Glauber dynamics of the Ising ferromagnet in a field on the honeycomb bilayer

Every site of the honeycomb bilayer (each site has 3 in-plane bonds and 1 interlayer bond) has a spin + or −. A configuration's weight has a factor 5/3 per in-plane bond with equal spins, 10/9 per interlayer bond with equal spins and 3 per +. At rate 1 each site is redrawn given the rest. Bound the generator's least nonzero decay rate Δ, for all large periodic systems whose sides are multiples of 6 cells.

All bounds and ranges are rounded outwards (lower limits down, upper ones up). The percentage width comes from the printed bounds.

Dobrushin's bound. A one-site difference between two coupled copies heals at rate 1. It spreads to a neighbour no faster than its influence, the total variation by which it changes that neighbour's law. So Δ ≥ 1 − Σ influence. Throughout, outside neighbours are treated as independent, even if shared or adjacent, which only adds cases. A site's law, as one neighbour (the partner) changes, with one row for each value of its odds:
other neighbours | odds +:− without the partner | P(+) if the partner is +, − | influence (decimals rounded up)
in-plane bond:
in-plane ++, interlayer + | 250:27 | 1250/1331, 50/59 | 0.0917
in-plane ++, interlayer − | 15:2 | 25/27, 9/11 | 32/297
in-plane +−, interlayer + | 10:3 | 50/59, 2/3 | 32/177
in-plane +−, interlayer − | 27:10 | 9/11, 81/131 | 288/1441
in-plane −−, interlayer + | 6:5 | 2/3, 18/43 | 32/129
in-plane −−, interlayer − | 243:250 | 81/131, 729/1979 | 0.2500
interlayer bond:
in-plane +++ | 125:9 | 1250/1331, 25/27 | 475/35937
in-plane ++− | 5:1 | 50/59, 9/11 | 19/649
in-plane +−− | 9:5 | 2/3, 81/131 | 19/393
in-plane −−− | 81:125 | 18/43, 729/1979 | 0.0503
With the largest influences rounded up, 1 − (3·1/4 + 1·0.0503) gives Δ ≥ 0.1997.

Pairs. Minus the generator is a sum H of projectors hₓ = 1 − (conditional average over site x), which commute unless adjacent, so H² ≥ H + Σ{h,h′} over bonds. Also {h,h′} ≥ −c(h + h′), with c the two sites' maximal correlation given the rest. The largest distinct values:
bond | their odds without each other | joint weights | c²
in-plane | 243:250, 243:250 | [[59049,36450], [36450,62500]] | 0.0625
interlayer | 81:125, 81:125 | [[13122,18225], [18225,31250]] | 0.002524
So the largest c on each bond equals the largest influence, and this gains nothing on Dobrushin.

The coefficient of h may depend on the other sites, which h leaves alone. An exact check shows {h,h′} + ah + a′h′ ≥ 0 with these a, listed by the site's odds without its partner, for partner +, −:
in-plane bond: 250:27 → 0.18, 0; 15:2 → 0.19, 0.01; 27:10 → 0.28, 0.07; 243:250 → 0.42, 0.19; 10:3 → 0.27, 0.05; 6:5 → 0.39, 0.15
interlayer bond: 125:9 → 0.02, 0.01; 5:1 → 0.04, 0.01; 9:5 → 0.08, 0.01; 81:125 → 0.13, 0.01
Over its bonds, a site's a add up, for example, to 3·0.18 + 0.02 = 0.56 amid in-plane +++, interlayer +; 3·0.19 + 0.01 = 0.58 amid in-plane +++, interlayer −; 0 + 2·0.27 + 0.04 = 0.58 amid in-plane ++−, interlayer +; 0.01 + 2·0.28 + 0.01 = 0.58 amid in-plane ++−, interlayer −; 2·0.05 + 0.39 + 0.08 = 0.57 amid in-plane +−−, interlayer +; 2·0.07 + 0.42 + 0.01 = 0.57 amid in-plane +−−, interlayer −; 3·0.15 + 0.13 = 0.58 amid in-plane −−−, interlayer +. The largest possible sum is 0.58, so Δ ≥ 0.42.

Clusters. A semidefinite program shares the products in H² among the bonds and the connected sets of k sites, so that each set's Σb{h,h′} + Σah is ≥ 0 for every boundary. Then Δ ≥ 1 − Σa, summed over the sets that contain a site.
k | shapes | boundary cases | Δ ≥ (each a constant) | Δ ≥ (each a depends on the neighbours) | unknowns in the latter | seconds
2 | 2 | 31 | 0.1999 | 0.446 | 20 | 0.02
3 | 2 | 187 | 0.240 | 0.521 | 81 | 0.2
4 | 6 | 1097 | 0.311 | 0.602 | 207 | 9
Without the positive products of non-neighbours, k = 4 gives 0.477.

Upper bound. Δ ≤ ⟨H²⟩/⟨H⟩ for any test function. Take Σεₓuₓ, with u = 1, −1 on +, − and ε of one sign. With dₓ = hₓuₓ, the ratio is 1 + 2Σ_bonds Re(ε*ε′)⟨dd′⟩/Σ_sites |ε|²⟨d²⟩. Each average lies between its extremes over all boundary conditions of a surrounding patch:
patch | ⟨d²⟩ | ⟨dd′⟩ in-plane | ⟨dd′⟩ interlayer | Δ ≤
8 sites (0.01 s) | 0.294 to 0.609 | −0.102 to −0.031 | −0.0204 to −0.0049 | 0.840
10 sites (0.01 s) | 0.298 to 0.545 | −0.0947 to −0.0317 | −0.0179 to −0.0049 | 0.817
14 sites (0.02 s) | 0.307 to 0.413 | −0.0778 to −0.0323 | −0.0137 to −0.0051 | 0.754
20 sites (0.5 s) | 0.308 to 0.391 | −0.0464 to −0.0339 | −0.00862 to −0.00539 | 0.727
Per cell, the last is 1 + (−12·0.0339 − 4·0.00539)/(4·0.391). So 0.602 ≤ Δ ≤ 0.727, a width of 17% of the upper bound.